Zero-point energy of ⁷Li⁹Be⁻ from local energies

The ¹Σ⁺ state of ⁷Li⁹Be⁻, not rotating, is modelled in cm⁻¹ on the whole line by

H = −5.171 d²/dx² + V, V = 2057y² − 10y³ + 80y⁴, y = 1 − e⁻ˣ < 1.

Here x = 1.1(r − 2.926) for a bond length r in Å, and the reduced mass 3.9449 u gives the kinetic coefficient K = 5.171. V was fitted to CCSD(T)/def2-TZVPPD energies from 2.46 to 3.77 Å (rms error 0.9 cm⁻¹ about its unrounded minimum) and made to keep a single well outside that range; the rounded numbers define H.

Enclose the lowest eigenvalue E₀, and test the spectroscopic formulas for ⁷Li⁹Be⁻ against it. All claims are about this model, not about experiment.

Bounds, including any figure marked "at least", are rounded outwards (lower ones down, upper ones up). Slacks and percentages come from the printed numbers.

Expanding, V = 2057(x² − 1.005x³ + 0.6295x⁴ + …). Perturbation theory then gives levels Y₀₀ + ωₑ(v + ½) − ωₑxₑ(v + ½)², with ωₑ = 2√(5.171·2057) = 206.26921, ωₑxₑ = 4.90727 and Dunham's constant Y₀₀ = 0.07853.

A Morse curve D(y − η)² has levels (2v + 1)√(KD)(1 − η) − K(v + ½)². With D = 2060 and η = 5×10⁻⁵, V minus that curve is about −5.15×10⁻⁶ + 0.206y − 3y² − 10y³ + 80y⁴, which is at least −0.04 (lowest at y = 0.179). So

E₀ ≥ √(5.171·2060)·0.99995 − 5.171/4 − 0.04 ≥ 101.87.

For A = d/dx + W(y), H = K A†A + U with U = V − KW² + K(1 − y)dW/dy, so E₀ ≥ min U. A linear W repeats the Morse comparison. A term wy² in W would cancel the −10y³ at w ≈ −0.0484, and keeps U bounded below for |w| < √(80/5.171) = 3.93. Take

W = −0.5024 + 19.965y − 0.047y²,
U ≈ 101.9338 + 0.009473y − 3.925y² − 0.2955y³ + 79.99y⁴.

U has minima 101.8853 at y = −0.156 and 101.8860 at y = 0.157, so E₀ ≥ 101.885. That removes 13% of the Morse bound's slack. It is still 0.098 under the best upper bound below, 101.983215. In an uncertified grid solution the discarded K⟨A†A⟩ accounts for 0.00029 cm⁻¹, and the rest is the mean of U above the bound.

From above, take φ = exp(−19.5x − 20e⁻ˣ). Integrating by parts, 40⟨yⁿ⁺¹⟩ = (1 − n)⟨yⁿ⟩ + n⟨yⁿ⁻¹⟩, so ⟨y⟩ = 0.02500, ⟨y²⟩ = 0.025000000, ⟨y³⟩ = 0.0006250 and ⟨y⁴⟩ = 0.00184375. The kinetic energy is 5.171·19.5/2, and

E₀ ≤ ⟨H⟩ ≈ 50.417250 + 51.425000 − 0.006250 + 0.147500, at most 101.98350.

The local energy Hφ/φ ≈ 102.13 − 11.4y² − 10y³ + 80y⁴ has variance σ² = 0.16317. Also V ≥ 2070y² − 0.9, which puts E₁ above 297.8. Temple's inequality, E₀ ≥ ⟨H⟩ − σ²/(E₁ − ⟨H⟩), then lowers ⟨H⟩ by 0.16317/(297.8 − 101.98350) ≈ 0.000833, to E₀ ≥ 101.98266.

Now multiply φ by a polynomial F(y). Any positive ψ gives Barta's bound E₀ ≥ min Hψ/ψ, which is the factorization with W = −ψ′/ψ; a linear program chooses F for it. Temple's bound uses the F of lowest energy (Ritz's). Each slack is the distance below 101.983215, relative to the anharmonic shift |E₀ − ωₑ/2| = 1.15.

degree ≤ | Barta | slack | Temple | slack | Ritz (upper) | time
0 | 101.47 | 45% | 101.98266 | 0.048% | 101.98350 | 100 ms
2 | 101.85 | 12% | 101.98272 | 0.043% | 101.98335 | 400 ms
4 | 101.906 | 6.7% | 101.983198 | 0.0015% | 101.983219 | 500 ms
6 | 101.9781 | 0.44% | 101.983214 | 8.7×10⁻⁵% | 101.983215 | 700 ms
8 | 101.98273 | 0.042% | 101.983214 | 8.7×10⁻⁵% | 101.983215 | 1.2 s

Barta's certificate for degree ≤ 4 is F = 1 + 0.0031y + 0.018y² + 0.036y³ + 0.005y⁴. Its local energy dips to 101.9064 at y = −0.172 and 101.9061 at y = 0.138, while φ has an rms width of 0.16 in y. Sturm's theorem shows that neither F nor (H − 101.906)(Fφ)/φ has a root with y ≤ 1.

Barta's bound passes Temple's for φ alone at degree 8. For ⁷Li⁹Be⁻ the best enclosure is 101.983214 ≤ E₀ ≤ 101.983215 cm⁻¹. Hence ωₑ/2 = 103.13 is too high by at least 1.1, ωₑ/2 − ωₑxₑ/4 = 101.9078 is too low by at least 0.075 and ωₑ/2 − ωₑxₑ/4 + Y₀₀ = 101.98632 is too high by at least 0.0031.

Gaps and ratios use the printed bounds unless stated. Intermediate decimals and uncertified values are each rounded from full precision. The final lower bound is the table's at degree 6, and the worked certificates are lower rungs.